A quantum Hall bilayer at total filling 2/5 of a Landau level that is 75% n = 1 and 25% n = 0, with bare Coulomb repulsion

Spin-polarized electrons, half in each of two infinite planes, are confined to a Landau level that is 75% n = 1 and 25% n = 0, at total filling ν = 2/5, with no tunnelling. Lengths are in magnetic lengths ℓ, and energies in e²/ℓ. The pair potential is v(r) = 1/r, with transform v̂(k) = 2π/k. The level's form factor is F = 1 − (3/8)x, with x = k². Between the layers it is v_o = v(√(r² + d²)), for separations d = 0.3, 0.8 and 2. We bound ε, the least interaction energy per particle less the uniform mean field, in this projected model.

Bounds are rounded outwards: lower ones and their terms down, and upper ones (the trial states' energies) up. Gaps and percentages come from the printed numbers.

A particle has on average aₘ ≥ 0 partners of relative angular momentum m in its own layer, and bₘ ≥ 0 in the other. The guiding centres Rⱼ have three nonnegative structure factors s = ⟨|Σⱼσⱼ exp(ik·Rⱼ)|²⟩/N, averaged over angles. In s₊, σ = 1 and the mean density's peak is removed; in s₋, σ = ±1 by layer; and in sₓ, σ flips the layer. With [f] = ∫s f exp(−x/2) dx, x = k² and Laguerre's Lₘ(x),

aₘ = 2/5 − 2(−1)ᵐ + ([Lₘ]₊ + [Lₘ]₋)/2, bₘ = 2/5 + ([Lₘ]₊ − [Lₘ]₋)/2, [Lₘ]ₓ = (−1)ᵐ(2 − bₘ).

The last relation holds because swapping a pair's labels is, by the statistics, swapping its positions. Likewise aₘ = 0 for even m. With U_± = F²(v̂ ± v̂_o)/(8π), ε = ε₀ + ([U₊]₊ + [U₋]₋)/2, where ε₀ = −½∫(U₊ + U₋) exp(−x/2) dx = −0.42104, rounded down. Since s ≥ 0, any W ≤ U has [W] ≤ [U], and any Y ≥ 0 has [Y] ≥ 0. A certificate is a W whose moment the constraints bound from below. Interval arithmetic proves each inequality for all x > 0.

d = 0.3.
W₊ = 0.0495L₀ + 0.0165L₁ + 0.0345L₂ + 0.0035L₃ = 0.104 − 0.096x + 0.045x²/2 − 0.0035x³/6 ≤ U₊
W₋ = 0.0345L₀ + 0.0145L₁ + 0.0165L₂ + 0.0015L₃ = 0.067 − 0.052x + 0.021x²/2 − 0.0015x³/6 ≤ U₋

x | 0.5 | 1.2 | 2 | 3.1 | 4 | 6.8 | 12.9
U₊ | 0.4222 | 0.1187 | 0.0183 | 0.0060 | 0.0484 | 0.3357 | 1.374
W₊ | 0.0616 | 0.0202 | −0.0027 | 0.0052 | 0.0427 | 0.3082 | 1.358
U₋ | 0.0446 | 0.0193 | 0.0038 | 0.0015 | 0.0141 | 0.1250 | 0.6761
W₋ | 0.0436 | 0.0193 | 0.0030 | −0.0007 | 0.0110 | 0.1203 | 0.6068

So [W₊]₊ + [W₋]₋ = 0.198 − 0.208ν + 0.015b₀ + 0.031a₁ + 0.002b₁ + 0.018b₂ + 0.005a₃ + 0.002b₃, and ε ≥ −0.4211 + 0.0574 = −0.3637.

d = 0.8.
W₊ = 0.0791L₀ + 0.03265L₁ + 0.0353L₂ + 0.0052L₃ = 0.15225 − 0.11885x + 0.0509x²/2 − 0.0052x³/6 ≤ U₊
W₋ = 0.0717L₀ + 0.03265L₁ + 0.0315L₂ + 0.0052L₃ = 0.14105 − 0.11125x + 0.0471x²/2 − 0.0052x³/6 ≤ U₋

x | 0.5 | 1 | 1.4 | 2.6 | 4 | 7.2 | 9.3 | 15
U₊ | 0.3660 | 0.1415 | 0.0662 | 0.0001 | 0.0376 | 0.3007 | 0.5515 | 1.443
W₊ | 0.0991 | 0.0580 | 0.0334 | 0.00005 | 0.0286 | 0.2924 | 0.5510 | 1.171
U₋ | 0.1008 | 0.0538 | 0.0292 | 0.0001 | 0.0249 | 0.2378 | 0.4630 | 1.318
W₋ | 0.0912 | 0.0525 | 0.0291 | −0.0042 | 0.0174 | 0.2374 | 0.4462 | 0.8461

So [W₊]₊ + [W₋]₋ = 0.2838 − 0.3045ν + 0.0074b₀ + 0.0653a₁ + 0.0038b₂ + 0.0104a₃, and ε ≥ −0.42104 + 0.08100 = −0.34004.

d = 2.
W₊ = 0.102L₀ + 0.0485L₁ + 0.0405L₂ + 0.008L₃ = 0.199 − 0.1535x + 0.0645x²/2 − 0.008x³/6 ≤ U₊
W₋ = 0.1L₀ + 0.0485L₁ + 0.0405L₂ + 0.008L₃ = 0.197 − 0.1535x + 0.0645x²/2 − 0.008x³/6 ≤ U₋
Y = 0.001L₀ ≥ 0

x | 0.5 | 1 | 1.7 | 2 | 4 | 7.5 | 7.7 | 10
U₊ | 0.2901 | 0.1109 | 0.0271 | 0.0117 | 0.0318 | 0.3011 | 0.3222 | 0.5989
W₊ | 0.1301 | 0.0764 | 0.0247 | 0.0103 | 0.0157 | 0.2993 | 0.3204 | 0.5557
U₋ | 0.1767 | 0.0844 | 0.0233 | 0.0104 | 0.0307 | 0.2986 | 0.3197 | 0.5968
W₋ | 0.1281 | 0.0744 | 0.0227 | 0.0083 | 0.0137 | 0.2973 | 0.3184 | 0.5537
Y | 0.0010 | 0.0010 | 0.0010 | 0.0010 | 0.0010 | 0.0010 | 0.0010 | 0.0010

So [W₊]₊ + [W₋]₋ − [Y]ₓ = 0.338 − 0.398ν + 0.003b₀ + 0.097a₁ + 0.016a₃, and ε ≥ −0.42104 + 0.08940 = −0.33164.

Upper bounds come from Hartree–Fock states. In a coherent one every electron is in the layers' even superposition, and in a staggered one each layer has its own shifted copy of the pattern.

State | d = 0.3 | d = 0.8 | d = 2
coherent uniform occupation | −0.153 | −0.1384 | −0.1200
coherent stripes | −0.298 (period 4.5) | −0.2744 (period 4.5) | −0.2394 (period 4.6)
coherent triangular Wigner crystal | −0.314 | −0.2891 | −0.2520
coherent triangular crystal of 2-particle bubbles | −0.302 | −0.2793 | −0.2442
coherent triangular crystal of 3-particle bubbles | −0.275 | −0.2564 | −0.2266
staggered stripes | −0.292 (period 8.6) | −0.2675 (period 7) | −0.2576 (period 5.3)
staggered triangular Wigner crystal | −0.305 | −0.3017 | −0.2983
staggered square Wigner crystal | −0.314 | −0.3055 | −0.2970
staggered square crystal of 2-particle bubbles | −0.291 | −0.2661 | −0.2336

Optimized lower bounds follow, first from the pair constraints up to a given m, and last with one group of them left out.

Constraints | d = 0.3 | d = 0.8 | d = 2 | Time
s ≥ 0 alone | −0.422 | −0.4211 | −0.4211 | –
m ≤ 1 | −0.421 | −0.4202 | −0.4201 | 0.08 s
m ≤ 3 | −0.363 | −0.3399 | −0.3292 | 0.1 s
m ≤ 5 | −0.363 | −0.3377 | −0.3202 | 0.2 s
m ≤ 7 | −0.362 | −0.3377 | −0.3193 | 0.2 s
m ≤ 11 | −0.362 | −0.3370 | −0.3192 | 0.4 s
m ≤ 15 | −0.361 | −0.3366 | −0.3190 | 0.5 s
m ≤ 19 | −0.361 | −0.3364 | −0.3190 | 0.8 s
m ≤ 19 without the statistics' zeros | −0.362 | −0.3367 | −0.3192 | –
m ≤ 18 without aₘ ≥ 0 | −0.379 | −0.3739 | −0.3723 | –
m ≤ 19 without bₘ ≥ 0 | −0.376 | −0.3413 | −0.3203 | –
m ≤ 19 without sₓ ≥ 0 | −0.361 | −0.3366 | −0.3190 | –

With gaps relative to the best trial energy:
At d = 0.3, −0.361 ≤ ε ≤ −0.314 (15%).
At d = 0.8, −0.3364 ≤ ε ≤ −0.3055 (10%).
At d = 2, −0.3190 ≤ ε ≤ −0.2983 (6.9%).

The first amplitudes at the relaxations' optima are uncertified, and 0 means under 0.0005.

m | 0 | 1 | 2 | 3 | 4 | 5 | 6 | 7
pseudopotential Vₘ in a layer | 0.647 | 0.469 | 0.409 | 0.304 | 0.258 | 0.228 | 0.207 | 0.191
d = 0.3, Vₘ across | 0.575 | 0.439 | 0.374 | 0.299 | 0.256 | 0.227 | 0.207 | 0.191
d = 0.3, aₘ | 0 | 0 | 0 | 0 | 0 | 2.01 | 0 | 0
d = 0.3, bₘ | 0 | 0.18 | 0 | 0.07 | 3.44 | 0.74 | 0 | 0
d = 0.8, Vₘ across | 0.480 | 0.389 | 0.332 | 0.283 | 0.247 | 0.222 | 0.203 | 0.188
d = 0.8, aₘ | 0 | 0 | 0 | 0 | 0 | 1.25 | 0 | 1.43
d = 0.8, bₘ | 0 | 0.26 | 0 | 0 | 3.40 | 0.78 | 0 | 0
d = 2, Vₘ across | 0.335 | 0.294 | 0.262 | 0.237 | 0.217 | 0.200 | 0.187 | 0.175
d = 2, aₘ | 0 | 0 | 0 | 0 | 0 | 0 | 0 | 1.58
d = 2, bₘ | 0 | 0 | 0.05 | 3.08 | 0.33 | 0 | 0 | 0